A sum of squares for two coupled anharmonic coordinates

(a) A particle in two dimensions has H = −∇² + V with V = x⁴/4 + 2y⁴ − xy²/2 + x² (ħ²/2m = 1). E₀ is its lowest energy. Enclose E₀ between a sum of squares and a Gaussian.
(b) As in (a), with V = x⁴/2 + 2y⁴ − xy²/2 + x².
(c) As in (a), with V = 2x⁴ + 2y⁴ − xy²/2 + x².

Bounds are rounded outwards (lower ones down, upper ones up). Gaps and percentages come from the rounded numbers as printed.

(a) For any real vector field W, H = ΣAᵢ†Aᵢ + U with Aᵢ = ∂ᵢ + Wᵢ and U = V + div W − |W|². So E₀ ≥ min U.

W = (x, y) has div W = 2 and |W|² = x² + y², so
  U = x⁴/4 + 2y⁴ − xy²/2 − y² + 2
    = (1/4)(x² − 1/2)² + 2(y² − x/8 − 1/4)² + (7/32)(x − 2/7)² + 201/112
and E₀ ≥ 201/112 > 1.79.

W = (11x/10 − 1/10, 13y/10) has div W = 12/5 and |W|² = 121x²/100 + 169y²/100 − 11x/50 + 1/100, so
  U = x⁴/4 + 2y⁴ − xy²/2 − 21x²/100 − 169y²/100 + 11x/50 + 239/100
    = (1/4)(x² − 31/50)² + 2(y² − x/8 − 169/400)² + (11/160)(x + 7/110)² + 213027/110000
and E₀ ≥ 213027/110000 > 1.93.

Upper bound. Let ψ² be Gaussian with variances (α, β) and mean (x₀, 0), so that its kinetic energy is 1/(4α) + 1/(4β). Here ⟨V⟩ = x₀⁴/4 + 3x₀²α/2 + 3α²/4 + 6β² − x₀β/2 + x₀² + α. With α = 3/8, β = 1/4 and x₀ = 1/20, E₀ ≤ (2/3 + 1) + (68401/640000 + 3/8 − 1/160 + 151/400) < 2.52.

So 1.93 ≤ E₀ ≤ 2.52, a gap of 24% of the zero-point energy. Numerically (uncertified) E₀ ≈ 2.473. On the same scale the lower bounds 1.79 and 1.93 miss it by 28% and 22%, and the upper by 1.9%.

(b) W = (5x/4, 5y/4) has div W = 5/2 and |W|² = 25x²/16 + 25y²/16, so
  U = x⁴/2 + 2y⁴ − xy²/2 − 9x²/16 − 25y²/16 + 5/2
    = (1/2)(x² − 13/16)² + 2(y² − x/8 − 25/64)² + (7/32)(x − 25/56)² + 6527/3584
and E₀ ≥ 6527/3584 > 1.82.

W = (5x/4 − 1/16, 5y/4) has div W = 5/2 and |W|² = 25x²/16 + 25y²/16 − 5x/32 + 1/256, so
  U = x⁴/2 + 2y⁴ − xy²/2 − 9x²/16 − 25y²/16 + 5x/32 + 639/256
    = (1/2)(x² − 49/80)² + 2(y² − x/8 − 129/320)² + (3/160)(x − 29/24)² + y²/20 + 15023/7680
and E₀ ≥ 15023/7680 > 1.95.

Upper bound. Here ⟨V⟩ = x₀⁴/2 + 3x₀²α + 3α²/2 + 6β² − x₀β/2 + x₀² + α. With α = 2/5, β = 3/10 and x₀ = 1/20, E₀ ≤ (5/8 + 5/6) + (77761/320000 + 27/50 − 3/400 + 161/400) < 2.64.

So 1.95 ≤ E₀ ≤ 2.64, a gap of 27% of the zero-point energy. Numerically (uncertified) E₀ ≈ 2.574. On the same scale the lower bounds 1.82 and 1.95 miss it by 29% and 24%, and the upper by 2.6%.

(c) W = (4x/3, 4y/3) has div W = 8/3 and |W|² = 16x²/9 + 16y²/9, so
  U = 2x⁴ + 2y⁴ − xy²/2 − 7x²/9 − 16y²/9 + 8/3
    = 2(x² − 5/18)² + 2(y² − x/8 − 4/9)² + (29/96)(x − 32/87)² + 9755/4698
and E₀ ≥ 9755/4698 > 2.07.

W = (4x/3 − 1/15, 4y/3) has div W = 8/3 and |W|² = 16x²/9 + 16y²/9 − 8x/45 + 1/225, so
  U = 2x⁴ + 2y⁴ − xy²/2 − 7x²/9 − 16y²/9 + 8x/45 + 599/225
    = 2(x² − 37/144)² + 2(y² − x/8 − 4/9)² + (7/32)(x − 32/315)² + 85997/40320
and E₀ ≥ 85997/40320 > 2.13.

Upper bound. Here ⟨V⟩ = 2x₀⁴ + 12x₀²α + 6α² + 6β² − x₀β/2 + x₀² + α. With α = 1/4, β = 1/4 and x₀ = 0, E₀ ≤ (1 + 1) + (3/8 + 3/8 + 1/4) = 3.

So 2.13 ≤ E₀ ≤ 3.00, a gap of 30% of the zero-point energy. Numerically (uncertified) E₀ ≈ 2.941. On the same scale the lower bounds 2.07 and 2.13 miss it by 30% and 28%, and the upper by 2.0%.